The Neumann gap of a polyomino of 19 squares

· · · A B ·
· · · C D E
· · F G H ·
I J K L M N
O · P Q R ·
S · · · · ·

With ∂ψ/∂n = 0 on the boundary of these 19 unit squares, the continuum −∇² has λ₁ = 0. Bound λ₂. Where does the comparison with a graph lose?

Bounds are rounded outwards (lower ones down, upper ones up). Widths come from the printed bounds.

Let m be the mean of ψ on a square. Over adjacent pairs, Σ(m − m′)² ≤ ∫|∇ψ|², and the variance within the squares is at most ∫|∇ψ|²/π². Adding the variances between and within them gives 1/λ₂ ≤ 1/a + 1/π², where a is the gap of the squares' graph Laplacian.

Dropping BD, DH, FK, HM, PQ and QR leaves a tree. Join every pair of squares by its path. By Cauchy–Schwarz, 19/a is at most the largest total length of the paths through one link.

link | smaller side | sizes | each side's summed distances to it | total length
GL | ABCDEFGH | 8, 11 | 13, 23 | 8×11 + 11×13 + 8×23 = 415
KL | IJKOPS | 6, 13 | 11, 27 | 6×13 + 13×11 + 6×27 = 383
CG | ABCDE | 5, 14 | 6, 36 | 5×14 + 14×6 + 5×36 = 334
JK | IJOS | 4, 15 | 6, 41 | 4×15 + 15×6 + 4×41 = 314
IJ | IOS | 3, 16 | 3, 56 | 3×16 + 16×3 + 3×56 = 264
LM | MNR | 3, 16 | 2, 39 | 3×16 + 16×2 + 3×39 = 197
IO | OS | 2, 17 | 1, 72 | 2×17 + 17×1 + 2×72 = 195
AC | AB | 2, 17 | 1, 53 | 2×17 + 17×1 + 2×53 = 157
CD | DE | 2, 17 | 1, 53 | 2×17 + 17×1 + 2×53 = 157
OS | S | 1, 18 | 0, 89 | 18 + 89 = 107
AB | B | 1, 18 | 0, 70 | 18 + 70 = 88
DE | E | 1, 18 | 0, 70 | 18 + 70 = 88
MN | N | 1, 18 | 0, 56 | 18 + 56 = 74
MR | R | 1, 18 | 0, 56 | 18 + 56 = 74
KP | P | 1, 18 | 0, 50 | 18 + 50 = 68
FG | F | 1, 18 | 0, 46 | 18 + 46 = 64
GH | H | 1, 18 | 0, 46 | 18 + 46 = 64
LQ | Q | 1, 18 | 0, 43 | 18 + 43 = 61

So a ≥ 19/415 and λ₂ ≥ 0.0455. The full Laplacian has the diagonal (2, 2, 3, 4, 1, 2, 4, 3, 2, 2, 4, 4, 4, 1, 2, 2, 3, 2, 1). With 0.114 taken off it, the pivots are 1.89, 1.36, 2.15, 2.25, 0.441, 1.89, 2.52, 1.00, 1.89, 1.36, 2.40, 2.25, 1.37, 0.155, 0.817, −1.16, 14.6, 3.50, 0.0023. Only P's is negative, so a > 0.114 and λ₂ ≥ 0.112. From above, try a bilinear ψ with these corner values:

 ·  ·  · −9 −9 −9  ·
 ·  ·  · −8 −8 −9 −9
 ·  · −1 −4 −6 −8 −9
16 12  3 −2 −4 −5 −5
18 15  4 −1 −3 −4 −5
22 22  1  0 −3 −4  ·
24 24  ·  ·  ·  ·  ·

Summed from A to S, ∫|∇ψ|² = (6 + 4 + 64 + 28 + 4 + 154 + 48 + 52 + 112 + 628 + 156 + 30 + 12 + 4 + 204 + 76 + 40 + 6 + 24)/6 = 826/3, ∫ψ² = (2604 + 2758 + 1552 + 2176 + 2758 + 112 + 600 + 1216 + 8428 + 2914 + 114 + 240 + 582 + 814 + 13440 + 70 + 130 + 444 + 19056)/36 = 15002/9 and ∫ψ = 1/2. Without its mean, ψ gives λ₂ ≤ 0.166. On triangles of diameter h, Crouzeix–Raviart elements with Liu's correction, and conforming linear ones, give these lower and upper bounds:

h | edges | lower | upper | width/upper | time
1 | 128 | 0.127 | 0.165 | 23% | 8 ms
1/2 | 484 | 0.136 | 0.151 | 9.9% | 20 ms
1/4 | 1880 | 0.1401 | 0.1458 | 3.9% | 50 ms
1/8 | 7408 | 0.1417 | 0.1440 | 1.6% | 0.4 s (also bounding λ₃ to λ₆)

Test each step on an accurate normalized trial state, of energy 0.1428 (uncertified). Its Σ(m − m′)² is 0.1153, which is 81% of that energy. Its means carry 98.9% of the norm, and their Rayleigh quotient on the graph is 0.117, against a ≈ 0.115. The largest jumps in m are 0.18 at JK, 0.16 at IJ, 0.10 at IO and 0.086 at KL.